Making a bootstrap see the offset charge of a loop of three Josephson junctions

Superconducting islands 1 and 2 and the ground, 0, are joined by the junctions 1–0 (area 0.75), 1–2 and 2–0 (area 0.5, two pairs at a time). A junction of the default area, 1, has capacitance C and Josephson energy 1, in units of e²/2C. A further capacitance C joins 1–2. H = 4(n − g)ᵀc⁻¹(n − g) + V, where c is the capacitance matrix in units of C, nⱼ = −i ∂/∂φⱼ counts Cooper pairs, with no cut-off, the offset charges are g = (0.5, 0), and
  V = −0.75 cos φ₁ − cos(φ₁ − φ₂) − 0.5 cos 2φ₂.
Bound the ground energy E₀.

Bounds, including those on the charging energy, ε and the shift, are rounded outwards (lower ones down, upper ones up). Gaps and percentages come from the printed numbers.

Here c = [2.75, −2; −2, 2.5], so the charging energy at g = 0 is (80n₁² + 128n₁n₂ + 88n₂²)/23. With the offsets it is (80n₁² + 128n₁n₂ + 88n₂² − 80n₁ − 64n₂ + 20)/23. With uⱼ = exp(iφⱼ), n − g has the same commutators as n, so squares alone can't prove more than the ground energy at g = 0. But charges are integers, which makes each of these products P nonnegative:
  n₁(n₁ − 1), n₂(n₂ − 1), (n₁ + n₂)(n₁ + n₂ − 1), (n₁ − n₂)(n₁ − n₂ − 1)

Subtracting
  2.5(n₁ + n₂)(n₁ + n₂ − 1)
leaves the charging energy (45n₁² + 26n₁n₂ + 61n₂² − 45n₁ − 13n₂ + 40)/46, which is at least 0.625 for all real n. Its offset can only raise the energy, so E₀ ≥ 0.625 + min ε, where ε is the local energy of any exp F under (45n₁² + 26n₁n₂ + 61n₂²)/46 + V. Take
  F = 0.48 cos φ₁ + 0.32 cos(φ₁ − φ₂) + 0.1 cos 2φ₂
  ∂₁F = −0.48 sin φ₁ − 0.32 sin(φ₁ − φ₂)
  ∂₂F = 0.32 sin(φ₁ − φ₂) − 0.2 sin 2φ₂
  ε = (−13125 − 16125 cos φ₁ − 6144 cos φ₂ + 6480 cos 2φ₁ − 3840 cos(φ₁ + φ₂) − 25500 cos(φ₁ − φ₂) + 1750 cos 2φ₂ + 6144 cos(2φ₁ − φ₂) + 1560 cos(φ₁ + 2φ₂) − 1560 cos(φ₁ − 2φ₂) + 5120 cos(2φ₁ − 2φ₂) + 3840 cos(φ₁ − 3φ₂) + 1525 cos 4φ₂)/57500
A sum of squares proves ε ≥ −0.87, so E₀ ≥ −0.245. With more harmonics,
  F = 0.62 cos φ₁ + 0.16 cos φ₂ − 0.02 cos 2φ₁ + 0.36 cos(φ₁ − φ₂) + 0.07 cos 2φ₂ − 0.02 cos(2φ₁ − φ₂)
  ε = (−76427 − 37212 cos φ₁ + 5948 cos φ₂ + 25805 cos 2φ₁ − 3344 cos(φ₁ + φ₂) − 87674 cos(φ₁ − φ₂) − 25696 cos 2φ₂ − 5580 cos 3φ₁ + 74 cos(2φ₁ + φ₂) + 17228 cos(2φ₁ − φ₂) + 5642 cos(φ₁ + 2φ₂) + 8182 cos(φ₁ − 2φ₂) + 6832 cos 3φ₂ + 180 cos 4φ₁ − 7078 cos(3φ₁ − φ₂) − 364 cos(2φ₁ + 2φ₂) + 25724 cos(2φ₁ − 2φ₂) + 12096 cos(φ₁ − 3φ₂) + 2989 cos 4φ₂ + 308 cos(4φ₁ − φ₂) − 4032 cos(3φ₁ − 2φ₂) − 490 cos(2φ₁ − 3φ₂) + 189 cos(4φ₁ − 2φ₂))/230000
Now ε ≥ −0.71, so E₀ ≥ −0.085. On the charge states (−1, 1), (0, 0), (0, 1), (1, −1), (1, 0),
  H = [76/23, −0.5, −0.375, 0, 0; −0.5, 20/23, 0, −0.5, −0.375; −0.375, 0, 44/23, 0, −0.5; 0, −0.5, 0, 44/23, 0; 0, −0.375, −0.5, 0, 20/23],
and the vector (0.21, 1, 0.32, 0.31, 0.9) gives E₀ ≤ 0.28.

Level L imposes ⟨O†O⟩ ≥ 0 on products of up to L of V's exponentials, or up to L − 1 and one charge, and ⟨O†PO⟩ ≥ 0 on products of up to L − 1. The duals are checked exactly. The gap is the distance to the best upper bound, relative to the shift E₀(g) − E₀(0) ≈ 0.528.

L | free moments | lower bound without P | with P | gap | seconds
1 | 23 | −0.61 | −0.24 | 0.80 | 0.03
2 | 138 | −0.3524 | 0.1613 | 0.041 | 0.8

A trial state with all |nⱼ| ≤ 15 gives E₀ ≤ 0.183. At g = 0, the last bound without P and a similar trial state put E₀(0) in [−0.3524, −0.3450], so the shift lies in [0.5063, 0.5354]. At level 2 the heaviest term with P is about 2.2 O†PO, with P = (n₁ + n₂)(n₁ + n₂ − 1) and O ≈ 1 − 0.1u₁ − 0.1u₁⁻¹, rounded to tenths and without any smaller terms.

kept at level 2 (selected cases) | lower bound | part of the full gain
no P | −0.3524 | 0%
only ⟨P⟩ ≥ 0 | 0.0609 | 80.5%
only single islands' P | −0.2504 | 19.9%
only P = n₁(n₁ − 1) | −0.2504 | 19.9%
only P = n₂(n₂ − 1) | −0.3524 | 0%
only P = (n₁ + n₂)(n₁ + n₂ − 1) | 0.1475 | 97.3%
everything | 0.1613 | 100%

The last optimum without P has ⟨n⟩ = g, and its least ⟨P⟩ is ⟨(n₁ + n₂)(n₁ + n₂ − 1)⟩ = −0.22, which no integer charge allows.

As the first offset varies:

g₁ | E₀, from level 2 and a trial state
0 | [−0.3524, −0.3450]
0.1 | [−0.3234, −0.3146]
0.2 | [−0.236, −0.225]
0.3 | [−0.095, −0.083]
0.4 | [0.072, 0.086]